Which of P, Q, G, T1 and T2 are needed: 10 electrons in 8 orbitals of the singlet [C]=[SiH]OC with its Si–O bond stretched to 2.50 Å

The singlet C₂H₄OSi (SMILES [C]=[SiH]OC, with its heavy atoms numbered from the left), with its Si–O bond stretched from 1.63 to 2.50 Å. Its heavy atoms lie in the xy plane. Bond lengths in Å: C1–Si 1.77. We keep 10 electrons in 8 atom-centred combinations of RHF/6-31G orbitals, and freeze the other 28. They are 1 = sp(O), 2 = sp(C1), 3 = pz(O), 4 = pz(C1), 5 = pz(Si), 6 = p(Si→O), 7 = sp(O→Si), 8 = p(C1).

H = Σ h_pq E_pq + ½ Σ (pq|rs)(E_pq E_rs − δ_qr E_ps), where E_pq = a_p†a_q + b_p†b_q, and a and b annihilate up and down electrons. Our bounds are for this finite model, defined by these rounded integrals, with h_pq = h_qp, (pq|rs) = (qp|rs) = (rs|pq) and all others zero. Repulsion integrals under 3 were replaced by their mean field. All energies are in millihartree.
h11 = −4668, h22 = −2803, h33 = −4228, h44 = −2648, h55 = −2270, h66 = −2576, h77 = −4333, h88 = −2680, h12 = −4, h16 = −114, h17 = −299, h18 = 6, h26 = 38, h28 = 59, h34 = −10, h35 = −2, h45 = −57, h67 = −149, h68 = 68, h78 = 1
(11|11) = 882, (11|22) = 131, (11|33) = 722, (11|44) = 139, (11|55) = 196, (11|66) = 257, (11|77) = 674, (11|88) = 141, (22|22) = 624, (22|33) = 134, (22|44) = 551, (22|55) = 222, (22|66) = 215, (22|77) = 151, (22|88) = 563, (33|33) = 763, (33|44) = 142, (33|55) = 195, (33|66) = 256, (33|77) = 678, (33|88) = 145, (44|44) = 599, (44|55) = 250, (44|66) = 236, (44|77) = 161, (44|88) = 549, (55|55) = 381, (55|66) = 338, (55|77) = 214, (55|88) = 245, (66|66) = 390, (66|77) = 287, (66|88) = 241, (77|77) = 785, (77|88) = 165, (88|88) = 626
(13|13) = 113, (16|16) = 3, (17|17) = 82, (24|24) = 98, (28|28) = 100, (36|36) = 3, (37|37) = 49, (45|45) = 4, (48|48) = 32, (56|56) = 24, (67|67) = 11, (68|68) = 3
(11|16) = 9, (11|17) = −9, (11|18) = −3, (11|28) = −8, (11|34) = 4, (11|35) = −5, (11|45) = −3, (11|67) = −7, (22|16) = −6, (22|17) = 7, (22|18) = −3, (22|26) = −10, (22|27) = 9, (22|45) = −13, (22|67) = −3, (22|68) = 12, (22|78) = −4, (33|16) = 12, (33|17) = 24, (33|18) = −3, (33|28) = −9, (33|34) = 4, (33|35) = −6, (33|45) = −3, (33|67) = 3, (44|16) = −7, (44|17) = 8, (44|26) = −6, (44|45) = −9, (44|67) = −4, (44|68) = 7, (44|78) = −3, (55|16) = −8, (55|17) = 16, (55|26) = 4, (55|27) = −6, (66|16) = −7, (66|17) = 26, (66|26) = 3, (66|27) = −6, (66|28) = −3, (66|45) = −3, (66|67) = 9, (66|68) = 4, (77|16) = 6, (77|17) = 69, (77|28) = −10, (77|34) = 3, (77|35) = −4, (77|45) = −3, (77|67) = 12, (88|16) = −7, (88|17) = 8, (88|18) = −3, (88|26) = −6, (88|45) = −9, (88|67) = −4, (88|68) = 9, (88|78) = −3
(13|36) = 10, (13|37) = 31, (13|56) = 5, (16|17) = −8, (17|67) = 8, (24|25) = −7, (26|28) = 6, (28|67) = −3, (28|78) = −3, (36|37) = 4, (37|56) = 4, (48|56) = −3

We want the energy E of the lowest singlet to within 1.5. In which order should the standard conditions be added, and which make others redundant? The variational 2-RDM (two-electron reduced density matrix) lower bound, or bootstrap, is a semidefinite program. Its unknowns are the one- and two-body moments (expectation values), and it minimizes ⟨H⟩ under conditions that the true state meets. The moments that it finds, the minimizer, need not be those of any state. They can be taken real, and averaged over spin rotations and the changes of orbitals' signs that leave H unchanged. They obey the sum rules ⟨N⟩ = 10, ⟨E_pq N⟩ = 10⟨E_pq⟩ and ⟨S²⟩ = 0, with ⟨b_p†a_q S₊⟩ = 0 since S₊ = Σ a_p†b_p annihilates a singlet. The usual conditions are ⟨O†O⟩ ≥ 0 for every O that removes two electrons (the P condition), adds two (Q) or moves one (G), and each splits into a singlet and a triplet block by the spin of O. We start with P alone. We leave aside doublet T2, which is by far the largest block. At each step we try several further conditions, and keep the cheapest that meets the target, or else the cheapest that gains at least three quarters as much as the best.

For orbital 1, say, α1 = a1†a1, β1 = b1†b1, α1′ = 1 − α1, n1 = E11, m1 = 2 − n1, q1 = n1 − 1, S1 is its spin, and z1 and s1 project on zero and single occupation. A configuration lists the number of electrons in each orbital. The upper bound comes from a trial state, here the lowest singlet eigenvector, at −21045.111. Its main configurations, with their weights rounded down, are 22211110 36.6%, 22211020 24.5%, 22220110 9.1%, 22220020 5.7%, 22211011 4.2%, 22202110 4.1%. Numbers are computed in floating point unless they are called proved. Proved bounds are rounded outwards. Unproved energies and gains can be off by 1 in their last digit, as we round them so that they add up. Working uses the printed numbers, an expectation value given without working uses the unrounded moments, and a 0 may be a small number rounded.

Step 1. P alone gives −32015.027, which leaves a gap of 10969.916. We show a few of the moments, rounded, in units of 10⁻³. We mostly pick ones that differ a lot from the trial state's, or that a test below depends on.
moment | meaning | trial state | minimizer
m2 | holes in sp(C1) | 71 | −2961
z1 | sp(O) empty | 1 | −3274
z2 | sp(C1) empty | 32 | −3961
m1m2 | holes in sp(O) times holes in sp(C1) | 1 | 23722
S1·S2 | spin correlation of sp(O) and sp(C1) | 0 | −3183
E61 | an electron from sp(O) to p(Si→O) | 16 | 346
E71 | an electron from sp(O) to sp(O→Si) | 51 | 1726
Against the trial state, the minimizer changes the terms of H that move no electrons by −10479.22. Among the others, it saves most on moving an electron from sp(O) to sp(O→Si) (−797.70).

To find the numbered tests, we scan thousands of simple inequalities at the minimizer, and pick a few that it breaks, favouring short ones with a large estimated gain.

(1) X = m1 − m2 takes integer values, so X² ≥ X.
⟨X⟩ = ⟨m1 − m2⟩ = −2275 − (−2961) = 686
⟨X²⟩ = ⟨m1 + m2 + 2 z1 + 2 z2 − 2 m1m2⟩ = −2275 + (−2961) + 2(−3274) + 2(−3961) − 2(23722) = −67150
⟨½X(X − 1)⟩ = ½(−67150) − ½(686) = −33918, which is impossible. The trial state gives 103.

(2) This tests a diagonal element of Q on sp(C1), with u = a2†b2†.
⟨u†u⟩ = ⟨α2′β2′⟩ = −3961, which is impossible. The trial state gives 32.

Erdahl's T1 condition is ⟨O†O + OO†⟩ ≥ 0 for any sum O of products of three annihilators. The three-body terms cancel. T2 is like T1, but for products of a creator followed by two annihilators. Doublet or quartet limits O to that spin.
A condition's cost is its number of Lagrange multipliers: one for an equation or inequality, and r(r + 1)/2 for each spin block with r rows, which makes 6304 for P, Q and G. Its least eigenvalue is that of its matrix at the current minimizer, in the moments' units, with a row for each distinct product of operators. Its gain is the rise in the bound when we add it and solve again.
condition | cost | least eigenvalue | gain
singlet Q | 666 | −4000 | 6987.855
triplet Q | 406 | −1500 | 7084.479
singlet G | 2080 | −19999 | 10884.113
triplet G | 2080 | −9999 | 7828.542
doublet T1 | 14196 | −4000 | 7536.150
quartet T1 | 1596 | −1500 | 5758.385
quartet T2 | 25200 | −9999 | 9019.992
We keep singlet G, and the gap falls to 85.803.

Step 2.
moment | meaning | trial state | minimizer
m3 | holes in pz(O) | 13 | 262
n8 | electrons in p(C1) | 151 | 539
z3 | pz(O) empty | 0 | −89
S2·S4 | spin correlation of sp(C1) and pz(C1) | 1 | −26
E86 | an electron from p(Si→O) to p(C1) | −198 | −383

(3) This tests a diagonal element of Q on pz(O), with u = a3†b3†.
⟨u†u⟩ = ⟨α3′β3′⟩ = −89, which is impossible. The trial state gives 0.1.

(4) The spin of pz(C1) can couple to sp(C1) only while that holds one electron, and S2·S4 is −¾ in a singlet and ¼ in a triplet. So S2·S4 ≥ −¾ s2.
⟨¾ s2 + S2·S4⟩ = ¾(−4) + (−26) = −29, which is impossible. The trial state gives 6.

condition | cost | least eigenvalue | gain
singlet Q | 666 | −221 | 55.385
triplet Q | 406 | −79 | 9.290
triplet G | 2080 | −127 | 18.674
doublet T1 | 14196 | −207 | 40.393
quartet T1 | 1596 | −81 | 8.975
quartet T2 | 25200 | −175 | 40.228
The last addition has cut the gain of triplet Q from 7084.479 to 9.290. We keep singlet Q, and the gap falls to 30.418.

Step 3.
moment | meaning | trial state | minimizer
n8 | electrons in p(C1) | 151 | 277
q4 | excess electrons in pz(C1) | 68 | −18
z2 | sp(C1) empty | 32 | 87
m2n8 | holes in sp(C1) times electrons in p(C1) | 124 | 231
E82² | a pair from sp(C1) to p(C1) | −323 | −454

(5) This tests a diagonal element of T2 on sp(C1) and pz(C1), with u = b2†a2b4, writing (u,v) for ⟨u†v + vu†⟩.
(u,u) = ⟨α2β2′β4 + α2′β2β4′⟩ = ⟨α2′ − α2′β2′ − α2′β4 + β2′β4⟩ = 55 − 87 − 42 + 29 = −45, which is impossible. The trial state gives 3.2.

(6) This tests the amplitude for moving an electron from pz(C1) to pz(Si) with the T1 operators u = a2b4a8, v = a2a4b8 and w = a2b5a8.
(u,u) = ⟨α2β4α8 + α2′β4′α8′⟩ = ⟨α2′ − α2′β4 − α2′α8 + β4α8⟩ = 55 − 42 − 59 + 34 = −12, which is already impossible
(v,v) = ⟨α2α4β8 + α2′α4′β8′⟩ = ⟨α2′ − α2′α4 − α2′β8 + α4β8⟩ = 55 − 29 − 56 + 34 = 4
(w,w) = ⟨α2β5α8 + α2′β5′α8′⟩ = ⟨α2′ − α2′β5 − α2′α8 + β5α8⟩ = 55 − 41 − 59 + 93 = 48
(u,v) = ⟨−a4†b8†b4a8⟩ = 18
(u,w) = ⟨−b5†b4α2′ + b5†b4α8⟩ = −0 + 38 = 38
(v,w) = ⟨−a8†b5†b8a4⟩ = −5
For O = 2u − v − w, (O,O) = 4(−12) + 4 + 48 − 4(18) − 4(38) + 2(−5) = −230, which is impossible. The trial state gives 39.

condition | cost | least eigenvalue | gain
triplet Q | 406 | −24 | 10.036
triplet G | 2080 | −49 | 9.493
doublet T1 | 14196 | −51 | 17.020
quartet T1 | 1596 | −23 | 7.111
quartet T2 | 25200 | −56 | 22.131
We keep doublet T1, and the gap falls to 13.398.

Step 4.
moment | meaning | trial state | minimizer
n8 | electrons in p(C1) | 151 | 246
q4 | excess electrons in pz(C1) | 68 | 13
z2 | sp(C1) empty | 32 | 40
m3q7 | holes in pz(O) times excess electrons in sp(O→Si) | 10 | 72
E86 | an electron from p(Si→O) to p(C1) | −198 | −241
Against the trial state, the minimizer changes the terms of H that move no electrons by −16.47. Among the others, it saves most on moving an electron from p(Si→O) to p(C1) (−7.52), then an electron from sp(O) to p(Si→O) (−7.44), then a pair from sp(C1) to pz(C1) (−3.67).

(7) This tests the amplitude for moving an electron from p(Si→O) to sp(O→Si) with the Q operators u = b3†b7† and v = b3†b6†.
⟨u†u⟩ = ⟨β3′β7′⟩ = ⟨β3′ − β3′β7⟩ = 28 − 35 = −7, which is already impossible
⟨v†v⟩ = ⟨β3′β6′⟩ = ⟨β3′ − β3′β6⟩ = 28 − 7 = 21
⟨u†v⟩ = ⟨−b7†b6β3′⟩ = −18
For O = 3u + v, ⟨O†O⟩ = 9(−7) + 21 + 6(−18) = −150, which is impossible. The trial state gives 0.4.

(8) This tests the amplitude for moving an electron from sp(C1) to p(Si→O) with the T2 operators u = b2†a2a6 and v = b6†a2a6.
(u,u) = ⟨α2β2′α6 + α2′β2α6′⟩ = ⟨α2′ − α2′β2′ − α2′α6 + β2′α6⟩ = 43 − 40 − 21 + 15 = −3, which is already impossible
(v,v) = ⟨α2α6β6′ + α2′α6′β6⟩ = ⟨α6 − α2′α6 + α2′β6 − α6β6⟩ = 289 − 21 + 15 − 33 = 250
(u,v) = ⟨b6†b2α2′ − b6†b2α6⟩ = −1 − (−18) = 17
For O = 12u − v, (O,O) = 144(−3) + 250 − 24(17) = −590, which is impossible. The trial state gives 50.

condition | cost | least eigenvalue | gain
triplet Q | 406 | −19 | 7.317
triplet G | 2080 | −9.8 | 1.350
quartet T1 | 1596 | −11 | 1.726
quartet T2 | 25200 | −20 | 6.167
We keep triplet Q, and the gap falls to 6.081.

Step 5. The unit is now 10⁻⁴.
moment | meaning | trial state | minimizer
n8 | electrons in p(C1) | 1507 | 2142
q4 | excess electrons in pz(C1) | 682 | 332
S3·S8 | spin correlation of pz(O) and p(C1) | 0 | −70
S6·S8 | spin correlation of p(Si→O) and p(C1) | −29 | −226
E86 | an electron from p(Si→O) to p(C1) | −1981 | −2378

(9) X = α4 + α5 − α3′ takes integer values, so X(X − 1) ≥ 0.
⟨½X(X − 1)⟩ = ⟨α3′ − α3′α4 − α3′α5 + α4α5⟩ = 164 − 126 − 138 + 70 = −30, which is impossible. The trial state gives 23.6.

(10) This tests the amplitude for moving an electron from p(Si→O) to p(C1) with the G operators u = b3†a8 and v = b3†a6.
⟨u†u⟩ = ⟨β3′α8⟩ = −8, which is already impossible
⟨v†v⟩ = ⟨β3′α6⟩ = 55
⟨u†v⟩ = ⟨a8†a6β3′⟩ = −20
For O = 3u + v, ⟨O†O⟩ = 9(−8) + 55 + 6(−20) = −137, which is impossible. The trial state gives 21.

condition | cost | least eigenvalue | gain
triplet G | 2080 | −38 | 0.386
quartet T1 | 1596 | −42 | 0.354
quartet T2 | 25200 | −57 | 1.366
We keep quartet T2, and the gap falls to 4.715.

We stop here, at our limit of five steps.

The bound falls short of the target.

T2′ extends T2 by letting each of its two squares add its own single annihilators, on any of the same orbitals, to O.
We are left with singlet P, triplet P, singlet G, singlet Q, doublet T1, triplet Q and quartet T2, which cost 43620 and leave 4.715. For comparison, P, Q and G leave 13.368, and all nine blocks leave 4.406. Adding all of T2′ to those, at a cost of 164856, would leave 0.717.

For the conditions that we kept, the Lagrange multipliers write H as a constant plus terms with nonnegative expectation values (a sum-of-squares certificate, too long to print). Rounding them and the trial state, checking in exact arithmetic and rounding the result outwards proves −21049.827 ≤ E ≤ −21045.111.
Evaluating the certificate in the trial state shows where the remaining gap is, rounded so as to add up: 0.382 in singlet P, 1.317 in singlet G, 0.386 in singlet Q, 1.321 in doublet T1, 0.080 in triplet Q and 1.229 in quartet T2. The other condition has under 0.001.